Completing the square for H₅⁴⁺ as a bow tie

Nucleus 1 (charge 1) is at (0,0,0); nuclei 2,3 (charge 1) are at height z = 2.4, 1 from the z axis, at azimuths 0° and 180°; nuclei 4,5 (charge 1) are at height z = −2.4, 1 from the z axis, at azimuths 0° and 180°. They are held fixed. An electron in ℝ³, at distances r₁, …, r₅ from them, has H = −½Δ − 1/r₁ − … − 1/r₅ in atomic units. We bound its ground energy E from below by an inequality that holds point by point.

Bounds are rounded outwards (lower ones down, upper ones up), and the proved floor on W also leaves a small margin. Gaps, and the percentages of them closed, come from the printed numbers.

For any real vector field F, ‖∇ψ + Fψ‖² ≥ 0 shows that E is at least the infimum of W = V + ½div F − ½|F|², V being H's potential. With unit vectors uᵢ pointing away from the nuclei, div uᵢ = 2/rᵢ. So F = u₁ + u₂ + u₃ + u₄ + u₅ cancels V exactly, but reaches |F| = 5 far away and proves only E ≥ −12.5.

The point group D₂h makes the sites within {2–5} equivalent. The distances are
site | to 1 | to 2 | to 3 | to 4 | to 5
1 | 0 | 2.6 | 2.6 | 2.6 | 2.6
2 | 2.6 | 0 | 2 | 4.8 | 5.2

Keep those cusps but let F = Σ fᵢuᵢ weaken with tᵢ = rᵢ/(rᵢ + 3). Then V + ½div F = Σ [(fᵢ − Zᵢ)/rᵢ + ½uᵢ·∇fᵢ], Zᵢ being the charges. Tuning the coefficients, and then searching among round ones nearby, gives
f₁ = 1 + 0.5t₁² + 3.5t₁(t₂+t₃+t₄+t₅),
f₂ = 1 − 3t₂ − 5.5t₂² + 2.5t₂t₁ + 1.5t₂t₃ + t₂t₄ − t₂t₅,
and the others by symmetry. Far away every t is 1, so Σ fᵢ = 15.5 + 4×(−3.5) = 1.5 and W = −1.125. At some nearer points, in floating point, with W from the two rounded columns before it:
point | all tᵢ | all fᵢ | V + ½div F | ½F² | W
midway 2–3 | 0.44 0.25 0.25 0.62 0.62 | 3.81 0.28 0.28 −1.71 −1.71 | −1.966 | 0.104 | −2.070
midway 1–2 | 0.30 0.30 0.39 0.55 0.57 | 2.96 −0.01 −0.53 −1.46 −1.51 | −1.943 | 0.085 | −2.028
midway 2–4 | 0.25 0.44 0.51 0.44 0.51 | 2.70 −0.83 −1.27 −0.83 −1.27 | −1.569 | 0.580 | −2.149
3 beyond 2, seen from the centroid | 0.65 0.50 0.58 0.72 0.73 | 6.99 −0.63 −1.23 −2.10 −2.10 | −0.840 | 0.627 | −1.467
At a nucleus W stays finite, but can depend on the direction of approach: −2.02 at 1 and −2.11 ± 0.11 at 2. The lowest value that a search finds is −2.269, at the distances 2.7, 2.0, 0.72, 5.3, 4.9 from the nuclei. Points prove nothing between them, so interval arithmetic covers space, up to symmetry, with about 90000 boxes, and proves W ≥ −2.28 in all of them and beyond. Hence E ≥ −2.28.

W is concave in the coefficients, so tuning them is a convex problem. The proved floors below come from unrounded coefficients, tuned with a penalty on their size and a margin far away to spare boxes; the last column is the optimum without those, on sample points and uncertified. If ten million boxes give no proof, the penalty is raised, and the table counts only the last try. Gaps are measured from the top of −2.1116 ≤ E ≤ −2.1092, which 18 Sturmian shells give in 3.4 s.
terms in fᵢ | coefficients | E ≥ | gap/(−E) | boxes | time | optimum
tᵢ | 2 | −3.07 | 46% | 2000 | 0.8 s | −3.05
up to tᵢ² | 4 | −2.77 | 31% | 70000 | 0.5 s | −2.76
up to tᵢ⁴ | 8 | −2.38 | 13% | 100000 | 0.8 s | −2.35
up to tᵢ², tᵢtⱼ | 9 | −2.195 | 4.1% | 400000 | 2.5 s | −2.192
up to tᵢ³, tᵢtⱼ | 11 | −2.162 | 2.5% | 1000000 | 7.4 s | −2.155
up to tᵢ⁴, tᵢtⱼ, tᵢ²tⱼ, tᵢtⱼ² | 23 | −2.143 | 1.6% | 2000000 | 8.8 s | −2.131

From the optimum −2.76, two more powers of tᵢ close 63% of the gap, and the products tᵢtⱼ instead close 87%. In the second row, 52% of the optimum's Lagrange multipliers sit within 0.15 of {2–5}, where W swings over −1.84 ± 0.92 with the direction. With the products that swing is ± 0.26. Leaving out one product and its symmetric partners lowers the optimum −2.192 to −2.253 for t₁t₂ (2.6 apart) and −2.215 for t₂t₅ (5.2 apart), but widens the fourth row's optimal gap by under a fifth for t₂t₃ (2 apart) or t₂t₄ (4.8 apart).